Bounds on BH₃⁶⁺ (regular tetrahedron, R = 2 bohr) carried over from other molecules

Two electrons move in the continuum around fixed nuclei: B, H(1), H(2) and H(3) form a regular tetrahedron of edge R, where R = 2. In atomic units Ĥ = h₁ + h₂ + 1/r₁₂, with h = −∇²/2 − 5/r_B − 1/r_H(1) − 1/r_H(2) − 1/r_H(3). Energies omit the nuclear repulsion, 3·1/2 + 3·5/2 = 9. The point group is C3v, with B at (0, 0, 0.61), H(1) at (1.15, 0, −1.02), H(2) at (−0.58, 1.00, −1.02) and H(3) at (−0.58, −1.00, −1.02). How well do certified results for other charges and sizes bound the energy E of its lowest singlet and triplet, with no new integral?

Bounds are rounded outwards (lower ones down, upper ones up), with L/κ and its weighted sum rounded down and the cost of missing charge up. Percentages come from the printed numbers.

Let another molecule have the certified lower bound L, and fit on some of these centres when enlarged κ times. Scaling gives κT − ΣZ/r + 1/r₁₂ ≥ L/κ with its charges Z, where T is the kinetic energy. Averaging over equivalent placings shares those charges out. From a library of solved molecules of comparable charge and size, a linear program picks some, with weights w that use no more repulsion than Ĥ has (Σw ≤ 1), and leave a share t = 1 − Σwκ ≥ 0 of T. If charges totalling z are missing once w is rounded down, they and tT are bounded like a hydrogenic atom, which costs z²/t for singlets and 5z²/(8t) for triplets. Then E is at least Σ wL/κ less that cost. Each row names a molecule, its charges and the centres that it is put on, and κ is the first two centres' distance here over that in the molecule (rounded up if irrational). The linear program is run with molecules of up to two, three and then four centres, and a run is left out if it closes under a tenth of the remaining gap to the direct upper bound below.

singlets of diatomics | L | κ | Z at B | Z at H(1) | L/κ | w
BeLi⁵⁺ (4, 3) on B, H(1) | −16.063 | 2/2.5 = 0.8 | 4 | 1 | −20.079 | 0.6
BHe⁵⁺ (5, 2) on B, H(1) | −24.034 | 2/2 = 1 | 5 | 2/3 | −24.034 | 0.2
OBe¹⁰⁺ (8, 4) on B, H(1) | −65.566 | 2/1.25 = 1.6 | 8 | 4/3 | −40.979 | 0.2
weighted sum |  | 1 | 5 | 1 | −25.0500 | 1

No charge is missing, so E ≥ −25.0500.

singlets of up to four centres | L | κ | Z at B | Z at H(1) | L/κ | w
OBe¹⁰⁺ (8, 4) on B, H(1) | −65.566 | 2/1.25 = 1.6 | 8 | 4/3 | −40.979 | 0.2
BH₂⁵⁺ (5, 1, 1) on B, H(1), H(2) | −24.033 | 2/2 = 1 | 5 | 2/3 | −24.033 | 0.2
BeH₃⁵⁺ (4, 1, 1, 1) on B, H(1), H(2), H(3) | −16.060 | 2/2.5 = 0.8 | 4 | 1 | −20.075 | 0.6
weighted sum |  | 1 | 5 | 1 | −25.0474 | 1

No charge is missing, so E ≥ −25.0474. From above, the library's best singlet trial function for this shape, that of BeH₃⁵⁺ (4, 1, 1, 1) on B, H(1), H(2), H(3), with κ = 0.8, has T ≤ 13.643, 1/r₁₂ ≤ 2.189 and Σ1/r ≥ 7.370 at B and 0.802 at H(1)/H(2)/H(3), so E ≤ 13.643/0.8² + (2.189 − 5·7.370 − 3·0.802)/0.8 ≤ −25.016.

triplets of diatomics | L | κ | Z at B | Z at H(1) | L/κ | w
LiHe³⁺ (3, 2) on B, H(1) | −7.841 | 2/3 = 2/3 | 3 | 2/3 | −11.762 | 0.2
BeHe⁴⁺ (4, 2) on B, H(1) | −11.689 | 2/3 = 2/3 | 4 | 2/3 | −17.534 | 0.1
BeLi⁵⁺ (4, 3) on B, H(1) | −14.909 | 2/2.5 = 0.8 | 4 | 1 | −18.637 | 0.4
OBe¹⁰⁺ (8, 4) on B, H(1) | −49.039 | 2/1.25 = 1.6 | 8 | 4/3 | −30.650 | 0.3
weighted sum |  | 1 | 5 | 1 | −20.7556 | 1

No charge is missing, so E ≥ −20.7556.

triplets of up to three centres | L | κ | Z at B | Z at H(1) | L/κ | w
BHe⁵⁺ (5, 2) on B, H(1) | −17.010 | 2/2.5 = 0.8 | 5 | 2/3 | −21.263 | 0.375
BLi⁶⁺ (5, 3) on B, H(1) | −19.815 | 2/2.5 = 0.8 | 5 | 1 | −24.769 | 0.25
BHe₂⁷⁺ (5, 2, 2) on B, H(1), H(2) | −21.718 | 2/1.5 = 4/3 | 5 | 4/3 | −16.289 | 0.375
weighted sum |  | 1 | 5 | 1 | −20.2743 | 1

No charge is missing, so E ≥ −20.2743.

triplets of up to four centres | L | κ | Z at B | Z at H(1) | L/κ | w
BeH₃⁵⁺ (4, 1, 1, 1) on B, H(1), H(2), H(3) | −12.160 | 2/2.5 = 0.8 | 4 | 1 | −15.200 | 1
weighted sum |  | 0.8 | 4 | 1 | −15.2000 | 1

With z = 1 and t = 0.2, E ≥ −15.2000 − 3.1250 = −18.3250. From above, the library's best triplet trial function for this shape, that of BeH₃⁵⁺ (4, 1, 1, 1) on B, H(1), H(2), H(3), with κ = 0.8, has T ≤ 9.008, 1/r₁₂ ≤ 0.605 and Σ1/r ≥ 4.664 at B and 1.037 at H(1)/H(2)/H(3), so E ≤ 9.008/0.8² + (0.605 − 5·4.664 − 3·1.037)/0.8 ≤ −18.207.

Solving this system directly shows the losses. In brackets is each bound's distance from the direct upper bound, relative to the ionization energy (the ion's ground energy, from a separate trial function, less this level's upper bound: −14.001 + 25.034 = 11.033 for ¹A₁, −14.001 + 18.239 = 4.238 for ³A₁):

spin | direct enclosure | direct, without electron repulsion | carried lower bounds | carried upper bound
singlet | [−25.03477408, −25.03476531] | −28.004 (27%) | −25.0500 (0.14%), −25.0474 (0.11%) | −25.016 (0.17%)
triplet | [−18.24101, −18.23995] | −19.126 (21%) | −20.7556 (59%), −20.2743 (48%), −18.3250 (2.0%) | −18.207 (0.78%)

The carried bounds alone put the triplet at least 6.6910 above the singlet.